Stability against breakup of charges (+3, +3, −2, −2) of masses (5, 1, 1, 1)

Four point charges move in continuous three-dimensional space, with H = Σ pᵢ²/2mᵢ + Σᵢ<ⱼ qᵢqⱼ/rᵢⱼ and ħ = 1. Particles 1 to 4 have charges +3, +3, −2, −2 and masses 5, 1, 1, 1. E is the bottom of the spectrum, at zero total momentum, with identical particles symmetric in space. Labels such as 13 name groups of particles. Is there a bound state, and by how much?

All bounds are rounded outwards (lower ones down, upper ones up). Percentages come from the printed numbers and, except the first trial function's, are rounded down.

By the HVZ theorem the continuum starts at the lowest breakup into two fragments. A trial energy proves binding only against lower bounds on those. A fragment with no attraction counts as 0, and a pair with attraction −g/r and ν = 1/mᵢ + 1/mⱼ has −g²/(2ν). Triples are bounded below by a verified local energy (Barta) or by their pairs. Upper bounds come from Gaussians or from their own breakups. Rounded outwards:
13, 14: g = 6, ν = 1.2, energy −15
23, 24: g = 6, ν = 2, energy −9
123, 124: [−15.0223, −15.0000], not shown to be below its pair 13
134: [−19.4548, −19.4020], at least 29% below its pair 13
234: [−11.7818, −11.7576], at least 30% below its pair 23

The breakups, up to symmetry, are:
fragments | their charges | energy
13 + 24 | +1, +1 | −24
134 + 2 | −1, +3 | [−19.4548, −19.4020]
123 + 4 | +4, −2 | [−15.0223, −15.0000]
234 + 1 | −1, +3 | [−11.7818, −11.7576]
12 + 34 | +6, −4 | 0
The lowest is 13 + 24.

A first trial function is exp(−Σ aᵢⱼrᵢⱼ²), with a₁₃ = a₁₄ = 4.1, a₂₃ = a₂₄ = 0.41 and the rest zero. Its kinetic energy is (3/2)Σaν ≈ (3/2)(2 × 4.1 × 1.2 + 2 × 0.41 × 2) ≈ 17.22. Each ⟨1/r⟩ is √(8/(πΩ)), where Ω is the pair's resistance in a network of conductances aᵢⱼ: Ω₁₂ = 1.341, Ω₁₃ = Ω₁₄ = 0.2328, Ω₂₃ = Ω₂₄ = 1.330, Ω₃₄ = 0.4435. The potential energy is 9 × 1.378 − 12 × 3.307 − 12 × 1.384 + 4 × 2.396 ≈ −34.31. The total, about −17.09, is 29% short of −24.0000.

Sums of such Gaussians, symmetrized and with every aᵢⱼ locally optimized as a random search adds terms, under a growing cap on their widths, give in ball arithmetic the upper bounds U. Margins are relative, and rounded down.
Gaussians | U | margin below −24.0000 | seconds
1 | −20.10 | −16.3% | 0.07
3 | −23.01 | −4.13% | 0.2
8 | −23.75 | −1.05% | 0.5
20 | −23.8893 | −0.462% | 1.2
60 | −23.9286 | −0.298% | 2.5
200 | −23.9794 | −0.0859% | 11

The best U stays 0.021 above the fragments' upper bound, with ⟨r₃₄⟩ = 56 in the last trial state. So no binding is found, though these bounds don't exclude it. A separate splitting of H into triples gives E ≥ −26.743, so the binding energy is at most 2.75.